Critical couplings of the finite-range well (1 − r²)² in four dimensions, from Birman–Schwinger traces

In the continuum in four dimensions, H = −∇² − g v(r) (ħ = 1, mass ½), with v(r) = (1 − r²)² for r < 1 and v = 0 beyond. Bound states with ℓ = 0 appear at couplings g₁ < g₂ < …. Bound the first two from the sums Tₙ = Σⱼ gⱼ⁻ⁿ, then repeat for ℓ = 1 and for ℓ = 2.

Bounds are rounded outwards (lower ones down, upper ones up). Percentages come from the printed numbers.

At zero energy the radial function is f, with f″ + 3f′/r = −g v f and f(0) = 1. It joins 1/r² at r = 1 when the Jost function D(g) = f(1) + f′(1)/2 vanishes. In f = Σ(−g)ⁿfₙ, with f₀ = 1, the step from v fₙ to fₙ₊₁ turns r^p into r^(p+2)/((p + 2)(p + 4)). With D = Σ(−g)ⁿdₙ, so that dₙ₊₁ = ∫₀¹ r v fₙ dr/2:

v f₀ = 1 − 2r² + r⁴
f₁ = r²/8 − r⁴/12 + r⁶/48
d₁ = 1/4 − 1/4 + 1/12 = 1/12 ≈ 0.08333333
v f₁ = r²/8 − r⁴/3 + 5r⁶/16 − r⁸/8 + r¹⁰/48
f₂ = r⁴/192 − r⁶/144 + r⁸/256 − r¹⁰/960 + r¹²/8064
d₂ = 1/64 − 1/36 + 5/256 − 1/160 + 1/1152 = 23/11520 ≈ 0.001996528
v f₂ = r⁴/192 − 5r⁶/288 + 53r⁸/2304 − 91r¹⁰/5760 + 493r¹²/80640 − 13r¹⁴/10080 + r¹⁶/8064
f₃ = r⁶/9216 − r⁸/4608 + 53r¹⁰/276480 − 13r¹²/138240 + 493r¹⁴/18063360 − 13r¹⁶/2903040 + r¹⁸/2903040
d₃ = 227/10160640 ≈ 0.00002234111
d₄ ≈ 1.442030×10⁻⁷, d₅ ≈ 6.047541×10⁻¹⁰, d₆ ≈ 1.779002×10⁻¹²

Decimals are shown rounded, and later steps use unrounded values. D is the determinant Π(1 − g/gⱼ) of a positive kernel, so T₁ = d₁, T₂ = d₁T₁ − 2d₂, and so on by Newton's identities:

T₂ = 1/144 − 23/5760 = 17/5760 ≈ 0.002951389
T₃ = 17/69120 − 23/138240 + 227/3386880 = 331/2257920 ≈ 0.0001465951
T₄ = 331/27095040 − 391/66355200 + 227/121927680 − 371339/643778150400 ≈ 7.608675×10⁻⁶
T₅ ≈ 3.983193×10⁻⁷, T₆ ≈ 2.089156×10⁻⁸

Positivity means Tₙ^(−1/n) < g₁ < Tₙ₋₁/Tₙ. By Bonferroni's inequalities, the first zero of D cut off at order n is a lower bound for odd n and an upper one for even n. A validated node count gives 19.055360 < g₁ < 19.055361, and brackets give each printed bound's relative error, from the middle of that interval.

n | Tₙ^(−1/n) | Tₙ₋₁/Tₙ | zero at order n
1 | 12.0 (37%) | none | 12.0 (37%)
2 | 18.40 (3.4%) | 28.3 (49%) | none
3 | 18.965 (0.47%) | 20.2 (6.0%) | 18.50 (2.9%)
4 | 19.040 (0.081%) | 19.27 (1.1%) | 19.108 (0.28%)
5 | 19.0525 (0.015%) | 19.102 (0.24%) | 19.0524 (0.016%)
6 | 19.05482 (0.0028%) | 19.067 (0.061%) | 19.05549 (0.00068%)

Four traces also define a 2×2 Ritz problem, (T₁ − gT₂)(T₃ − gT₄) = (T₂ − gT₃)², or g² − 208.4775g + 3628.804 = 0. Its roots G₁ ≈ 19.169 and G₂ ≈ 189.31 give g₁ ≤ 19.17, 1.9 times closer than T₃/T₄, and g₂ ≤ 190. Taking G₂⁻⁴ ≈ 7.79×10⁻¹⁰ out of T₄ raises that trace's bound from 19.04025 to g₁ ≥ 19.04074, which removes 3.2% of its error. Taking G₁⁻² ≈ 0.0027215 out of T₂ gives g₂ ≥ 65.9, which is 19% below the node count's g₂ ≈ 81.035.

For ℓ = 1, the divisor is (p + 2)(p + 6) and D = f(1) + f′(1)/4:
v f₀ = 1 − 2r² + r⁴
f₁ = r²/12 − r⁴/16 + r⁶/60
d₁ = 1/8 − 1/8 + 1/24 = 1/24 ≈ 0.04166667
v f₁ = r²/12 − 11r⁴/48 + 9r⁶/40 − 23r⁸/240 + r¹⁰/60
f₂ = r⁴/384 − 11r⁶/2880 + 3r⁸/1280 − 23r¹⁰/33600 + r¹²/11520
d₂ = 1/192 − 11/1152 + 9/1280 − 23/9600 + 1/2880 = 37/57600 ≈ 0.0006423611
v f₂ = r⁴/384 − 13r⁶/1440 + 29r⁸/2304 − 1853r¹⁰/201600 + 383r¹²/100800 − 173r¹⁴/201600 + r¹⁶/11520
f₃ = r⁶/23040 − 13r⁸/138240 + 29r¹⁰/322560 − 1853r¹²/38707200 + 383r¹⁴/25401600 − 173r¹⁶/64512000 + r¹⁸/4561920
d₃ = 4241/812851200 ≈ 5.217437×10⁻⁶
d₄ ≈ 2.621853×10⁻⁸
T₂ = 1/576 − 37/28800 = 13/28800 ≈ 0.0004513889
T₃ = 13/691200 − 37/1382400 + 4241/270950400 = 139/18063360 ≈ 7.695135×10⁻⁶
T₄ ≈ 3.2063064×10⁻⁷ − 2.8995467×10⁻⁷ + 2.1739321×10⁻⁷ − 1.0487412×10⁻⁷ ≈ 1.431951×10⁻⁷
Then g² − 459.8245g + 21558.17 = 0, so 51.40 ≤ g₁ ≤ 53.0 and, from T₂, 102 ≤ g₂ ≤ 407.

For ℓ = 2, the divisor is (p + 2)(p + 8) and D = f(1) + f′(1)/6:
v f₀ = 1 − 2r² + r⁴
f₁ = r²/16 − r⁴/20 + r⁶/72
d₁ = 1/12 − 1/12 + 1/36 = 1/36 ≈ 0.02777778
v f₁ = r²/16 − 7r⁴/40 + 127r⁶/720 − 7r⁸/90 + r¹⁰/72
f₂ = r⁴/640 − 7r⁶/2880 + 127r⁸/80640 − 7r¹⁰/14400 + r¹²/15552
d₂ = 1/384 − 7/1440 + 127/34560 − 7/5400 + 1/5184 = 163/518400 ≈ 0.0003144290
d₃ = 32831/16460236800, d₄ ≈ 8.166371×10⁻⁹
T₂ = 1/1296 − 163/259200 = 37/259200 ≈ 0.0001427469
T₃ = 37/9331200 − 163/18662400 + 32831/5486745600 = 1333/1097349120 ≈ 1.214746×10⁻⁶
T₄ ≈ 3.374293×10⁻⁸ − 4.488377×10⁻⁸ + 5.540456×10⁻⁸ − 3.266548×10⁻⁸ ≈ 1.159824×10⁻⁸
Then g² − 826.4834g + 74254.38 = 0, so 96.3 ≤ g₁ ≤ 102.6 and, from T₃, 151 ≤ g₂ ≤ 724.

In these two cases node counts give g₁ ≈ 51.677 and 97.659, and g₂ ≈ 138.08 and 208.15, so g₂/g₁ goes from 4.25 to 2.67 and 2.13. Bargmann's 1/T₁ now falls short of g₁ by 54% and 63%, and T₂^(−1/2) by 8.9% and 14%. These intervals don't order the second ℓ = 0 level and the first ℓ = 2 level, which the node count puts at g ≈ 81.035 and 97.659.